Moment hierarchy for a compass-type model on a bond-depleted diamond lattice, K = (1, 1, 1)

Spins 1/2 with Pauli matrices σ = (X, Y, Z) sit on an infinite diamond lattice with 1/4 of its bonds removed. Its 3D cell has four sites (A, B1, B2, C), and C(−1,1,1) is C shifted by (−1,1,1) cells. Each cell's six bonds form three symmetry classes:
class 1, K₁ = 1: x-bond A–B2; y-bond A–B1 (making three-site paths)
class 2, K₂ = 1: x-bond B2–C(−1,1,1); y-bond B1–C (making three-site paths)
class 3, K₃ = 1: z-bonds A–B1(0,1,0), A–B2(1,0,0) (making three-site paths)
H = Σ K σᵞᵢσᵞⱼ counts each bond once. Here γ is the bond's own axis. Bound the ground-state energy per site, e.

Bounds and proved ranges are rounded outwards (lower ends down, upper ends up). Gaps and percentages come from the printed numbers.

Let k₁, k₂, k₃ be the means of ⟨σᵞσᵞ⟩ over each class. Then e = 0.5 k₁ + 0.5 k₂ + 0.5 k₃. A symmetry that permutes the bonds' axes permutes X, Y and Z with them, by a rotation that includes time reversal if the permutation is odd. Squares give a first bound. Products are symmetrized, so that anticommuting strings cancel, and a string outside H is bounded by ±1.
Call A site 0 and B2, B1, B1(0,1,0), B2(1,0,0) sites 1 to 4, with T₁ = X₀X₁+Y₀Y₂ and T₂ = Z₀Z₃+Z₀Z₄. For V = 2 + T₁ + 0.7 T₂,
  0 ≤ V² = 4 + 4T₁ + 2.8 T₂ + T₁² + 1.4 T₁T₂ + 0.49 T₂².
On average T₁ = 2k₁, T₂ = 2k₃, T₁² = 2, T₁T₂ = 0 and T₂² ≤ 4, so 8k₁ + 5.6 k₃ ≥ −7.96.
Call B1 site 0 and A, C, A(0,−1,0) sites 1 to 3, with T₁ = Y₀Y₁, T₂ = Y₀Y₂ and T₃ = Z₀Z₃. For V = 1.4 + T₂ + T₃,
  0 ≤ V² = 1.96 + 2.8 T₂ + 2.8 T₃ + T₂² + 2T₂T₃ + T₃².
On average T₂ = k₂, T₃ = k₃, T₂² = 1, T₂T₃ = 0 and T₃² = 1, so 2.8 k₂ + 2.8 k₃ ≥ −3.96.
Call C site 0 and B2(1,−1,−1), B1 sites 1 to 2, with T₁ = X₀X₁+Y₀Y₂. For V = 1.4 + T₁,
  0 ≤ V² = 1.96 + 2.8 T₁ + T₁².
On average T₁ = 2k₂ and T₁² = 2, so 5.6 k₂ ≥ −3.96.
Multiplying by 0.0625, 3/56 and 0.0625 and adding gives e ≥ −0.9572.

Any state bounds e from above. These repeat a unit along the given cell vectors, perhaps with commuting or disjoint gates on top, so that interval arithmetic can evaluate them on the infinite lattice.
optimized unit | repeated by | e ≤
four unentangled spins | (1,0,0) (0,1,0) (0,0,1) | −0.7071
four spins with 6 commuting gates exp(−iθSᶻSᶻ), one a bond, in local axes | (1,0,0) (0,1,0) (0,0,1) | −0.7969
one 12-site cluster | (1,1,0) (1,0,1) (1,−1,−1) | −0.8025
one 12-site cluster joined by three 4-site gates | (1,0,0) (0,2,1) (0,1,−1) | −0.8238

The matrix ⟨P†Q⟩ over any list of operators is positive semidefinite in every state. A ground state averaged over symmetries keeps its energy, so entries can be equated under translations and 2 point operations, and many vanish or coincide by spin symmetries and time reversal. Optimizing over the remaining entries, or moments, is a semidefinite program, whose dual certificate is verified in interval arithmetic. Lists are centred on A, B1 and C, with 1 included, and reach is the sum of an operator's sites' distances from the centre, in bonds. For example, with A, B2, B1, B1(0,1,0) as sites 0 to 3, the matrix's real part includes
P \ Q | X₀ | X₁ | iY₀Z₃ | iZ₀Y₂
X₀ | 1 | k₁ | −k₃ | k₁
X₁ | k₁ | 1 | 0 | 0
iY₀Z₃ | −k₃ | 0 | 1 | 0
iZ₀Y₂ | k₁ | 0 | 0 | 1

rung | operators added (how many at each centre) | moments | e ≥ | relative gap to −0.8238 | uncertified k₁, k₂, k₃ | seconds
1 | X, Y, Z to reach 1 (15+12+9); H's own bond strings to reach 1 (4+3+2) | 5 | −0.9572 | 16% | −0.50, −0.71, −0.71 | <0.1
2 | X, Y, Z to reach 7 (723+711+663); H's own bond strings to reach 9 (116+108+90) | 1074 | −0.9572 | 16% | −0.50, −0.71, −0.71 | 2
3 | other Pauli strings on bonds to reach 13 (2336+2328+2128) | 1088 | −0.9159 | 11% | −0.48, −0.71, −0.64 | 2
4 | products of spins two steps apart to reach 2 (126+90+45) | 1338 | −0.9129 | 11% | −0.49, −0.71, −0.63 | 3
5 | three-spin products to reach 3 (378+270+135) | 1338 | −0.8718 | 5.8% | −0.49, −0.67, −0.58 | 2
6 | H's own bond strings to reach 11 (192+182+162); products of spins two steps apart to reach 8 (1566+1449+1143); three-spin products to reach 10 (2214+1863+1485) | 4386 | −0.8672 | 5.3% | −0.50, −0.67, −0.56 | 38
Three-spin products live on connected triples.

Starting from rung 5's −0.8718, each group of operators is either dropped or extended by one shell, and the extensions' gains were used to choose rung 6:
operators | e ≥ if dropped | next reach (how many) | moments | e ≥ if extended
X, Y, Z | −0.8725 | not run | – | –
H's own bond strings | −0.8768 | 11 (192+182+162) | 2302 | −0.8706
other Pauli strings on bonds | −0.8728 | not run | – | –
products of spins two steps apart | −0.8721 | 4 (306+270+171) | 1510 | −0.8708
three-spin products | −0.9129 | 5 (486+432+189) | 1420 | −0.8715
Dropping three-spin products costs most, 0.0411 or 86% of that rung's gap. Of the extensions that were run, that of H's own bond strings gains most, 0.0012 or 2.5% of that rung's gap. Adding other Pauli strings on bonds gained 0.0413 at first, but only 0.001 of that is lost by dropping them now.

Rung 6 raises the −0.9572 worked out above to −0.8672, with a separate certificate that isn't printed. So −0.8672 ≤ e ≤ −0.8238, which is 0.1167 to 0.1601 below the unentangled state's −0.7071. Diagonalizing 16 sites with periods (2,0,0) (0,2,0) (0,0,1) gives an uncertified −0.8322. Minimizing and maximizing a mean under rung 5 and e ≤ −0.8238 bounds it too.
symmetry-averaged mean | rung 6, uncertified | best trial state | proved range
k₁ | −0.499 | −0.487 | −0.652 to −0.289
k₂ | −0.671 | −0.657 | −0.708 to −0.512
k₃ | −0.564 | −0.504 | −0.784 to −0.297

At other values of K₂, rung 5 and a state with commuting gates, its repeating unit and angles chosen afresh for each row, give these bounds, beside the rung's uncertified means:
K₂ | e ≥ | e ≤ | relative gap | k₁ | k₂ | k₃
0.25 | −0.6323 | −0.5992 | 5.5% | −0.43 | −0.56 | −0.70
0.5 | −0.7080 | −0.6471 | 9.4% | −0.46 | −0.63 | −0.64
0.75 | −0.7888 | −0.7152 | 10% | −0.48 | −0.66 | −0.61
1.25 | −0.9560 | −0.8796 | 8.7% | −0.50 | −0.68 | −0.56
1.5 | −1.0411 | −0.9631 | 8.1% | −0.51 | −0.68 | −0.55
2 | −1.2127 | −1.1316 | 7.2% | −0.52 | −0.69 | −0.53